The lowest Pᵉ level of three bosons on a centre of charge 10: Temple's bound with correlated Gaussians

Three identical spinless bosons of unit mass and charge −1 move around a fixed charge Z = 10. In the continuum and in atomic units, H = Σᵢ(pᵢ²/2 − 10/rᵢ) + Σᵢ<ⱼ 1/rᵢⱼ. The sector Pᵉ has L = 1 and even parity, with multiplets at E₁ ≤ E₂ ≤ …. Enclose E₁.

Bounds and ranges are rounded outwards (lower ends down, upper ends up), with c, η and U − E₁ rounded up, and ρ − U down. The tables' gaps and shares come from the printed numbers.

Without repulsion Pᵉ begins with 1s2p3p at −68.06; 1s2p4p at −65.625. With hydrogenic orbitals of charge ζ, the repulsion in 1s2p3p Pᵉ is, in Slater integrals, F⁰(1s,2p) + G¹(1s,2p)/3 + F⁰(1s,3p) + G¹(1s,3p)/3 + F⁰(2p,3p) − F²(2p,3p)/5 − G⁰(2p,3p) + G²(2p,3p)/5 ≈ (59/243 + 112/6561 + 1783/16384 + 297/65536 + 0.09394 − 2022/390625 − 0.009909 + 0.002265)ζ ≤ 0.4544ζ. So E₁ ≤ (49/72)(ζ² − 20ζ) + 0.4544ζ, or −63.587 at ζ = 9.67. Temple's inequality needs a proved ρ ≤ E₂ above the trial energy U, and −65.625 falls 2.0 short of this one. Bazley's inequality 1/r₁₂ ≥ P(P r₁₂ P)⁻¹P gives solvable Hamiltonians below H, where P projects on pairs from a set of hydrogenic and compact Slater-type orbitals. All omitted orbitals of each l are lowered to the first of them (marked ≥) and feel no repulsion, so the lowest state that uses one is infinitely degenerate, and caps every bound.
orbitals | states | cap (core + omitted orbitals) | E₁ ≥ | E₂ ≥
no repulsion | – | – | −68.06 | −65.625
1s, 2p–4p | 3 | P° + ≥5p at −62.44 | −64.38 | −62.62
1s, 2p–5p + 5 compact | 81 | P° + ≥6p at −61.53 | −63.96 | −62.25
1s, 2p–5p + 25 compact | 2022 | P° + ≥6p at −61.48 | −63.87 | −62.17
1s, 2p–6p, 3d–4d + 25 compact | 3014 | P° + ≥7p at −61.12 | −63.87 | −62.17
We take ρ = −62.17.

Let ψ be a normalized sum of Gaussians exp(−Σ aᵢⱼ rᵢ·rⱼ) times one component of u × v, with u and v linear in the rᵢ, projected on Pᵉ. Put U = ⟨H⟩, R = (H − U)ψ and σ = ‖R‖. No spectrum lies between E₁ and ρ, so ⟨(H − E₁)(H − ρ)⟩ ≥ 0, which is Temple's E₁ ≥ U − σ²/(ρ − U). Gaussians lack cusps, so it can pay to discount R at high momenta. Inserting a weight 1/(H + c) > 0 replaces σ² by (ρ + c)⟨R,(H + c)⁻¹R⟩. Split H into kinetic and potential energy, T + V. In this sector H ≥ −63.87, so a dilation gives 0.86T + V ≥ −63.87/0.86. Hence H + c ≥ 0.14(T + 4) for c = 74.9 ≥ 0.14 × 4 + 63.87/0.86. As (ρ + c)/0.14 ≤ 91.0, the weighted bound is E₁ ≥ U − 91.0η/(ρ − U), for any η ≥ ⟨R,(T + 4)⁻¹R⟩. In ball arithmetic, with gaps relative to a binding energy of about 3.78:
Gaussians | U | ρ − U | σ² | Temple | η | weighted | its gap | seconds
1 | −55.89 | not positive | 2860 | no bound | 7.41 | no bound | – | 0.04
5 | −63.55 | 1.38 | 1360 | −1050 | 0.238 | −79.3 | 417% | 0.3
20 | −63.8223 | 1.65 | 386 | −298 | 0.00711 | −64.215 | 10% | 2.1
60 | −63.83055 | 1.66 | 78.6 | −111.2 | 1.94×10⁻⁴ | −63.8412 | 0.28% | 6.0
150 | −63.830732 | 1.66 | 15.8 | −73.35 | 1.12×10⁻⁵ | −63.831346 | 0.016% | 20
350 | −63.8307377 | 1.66 | 6.41 | −67.70 | 4.87×10⁻⁶ | −63.831005 | 0.0071% | 66

To get η, use 1/(T + 4) ≤ 2.61 Σ t·exp(−tT) over t = 0.1, 0.01, …. For three of the bases, here is ⟨R,exp(−tT)R⟩ with its rounded share of the sum. At all smaller t it's replaced by σ².
t | five Gaussians | 60 Gaussians | 350 Gaussians
0.1 | 0.156 (17%) | 7.26×10⁻⁵ (9.8%) | 6.52×10⁻⁷ (3.5%)
0.01 | 2.32 (25%) | 0.00165 (22%) | 4.69×10⁻⁵ (25%)
0.001 | 29.3 (32%) | 0.0188 (25%) | 7.19×10⁻⁴ (39%)
10⁻⁴ | 146 (16%) | 0.143 (19%) | 0.00363 (19%)
10⁻⁵ | 688 (7.6%) | 1.01 (14%) | 0.0126 (6.8%)
10⁻⁶ | – | 4.38 (5.9%) | 0.0392 (2.1%)
10⁻⁷ | – | 19.9 (2.7%) | 0.0951 (0.51%)
the rest | 1360 (1.7%) | 78.6 (1.2%) | 6.41 (3.8%)

The last bound loses 91.0 × 4.87×10⁻⁶/1.66 = 2.67×10⁻⁴, where Temple's loses 6.41/1.66 = 3.86. Down the ladder the residual's effective kinetic energy σ²/η runs 390, 5700, 54000, 410000, 1.4×10⁶, 1.3×10⁶, against ⟨T⟩ ≈ 63.8. The earlier U lie 1.1, 1.2, 1.2, 0.97 and 0.51 times their η above the last U, whereas the bound has to allow for an error of 54.8η. The weighted bound first beats the comparison's −63.87 at 60 Gaussians. With ρ = −65.625 there would be no bound. Choosing the share of T and c afresh, the last gap would be 0.0093% with ρ = −62.62, 0.0074% with ρ = −62.25 and 0.0069% if ρ reached −62.13, a separate upper bound on E₂.

Thus −63.831005 ≤ E₁ ≤ −63.8307377, with the lower bound from the weighted column at 350 Gaussians. A core with L = 0 and even parity can't couple with a free boson to Pᵉ. The Pᵉ continuum starts at the lowest P° level of two bosons, which a separate calculation puts in [−60.05576, −60.05567]. So E₁ is bound by 3.77497 to 3.77534. By Eckart, at most (U − E₁)/(ρ − E₁) ≤ 2.68×10⁻⁴/1.66 ≤ 1.7×10⁻⁴ of ψ's weight is in other levels. Uncertified, ψ has ⟨rᵢ⟩ = 0.7318, ⟨rᵢⱼ⟩ = 1.230, ⟨1/rᵢ⟩ = 4.3857 and ⟨1/rᵢⱼ⟩ = 1.303, so ⟨V⟩ = −30 × 4.3857 + 3 × 1.303 ≈ −127.7.

The same method at other charges:
Z | ρ without repulsion | ρ with Bazley's | Gaussians | U | η | weighted
4 | −10.5 | −9.260 | 350 | −9.38527180 | 6.53×10⁻⁷ | −9.3853549
6 | −23.625 | −21.646 | 350 | −22.0904418 | 1.46×10⁻⁶ | −22.090551
18 | −212.625 | −206.21 | 350 | −212.641735 | 1.32×10⁻⁵ | −212.642421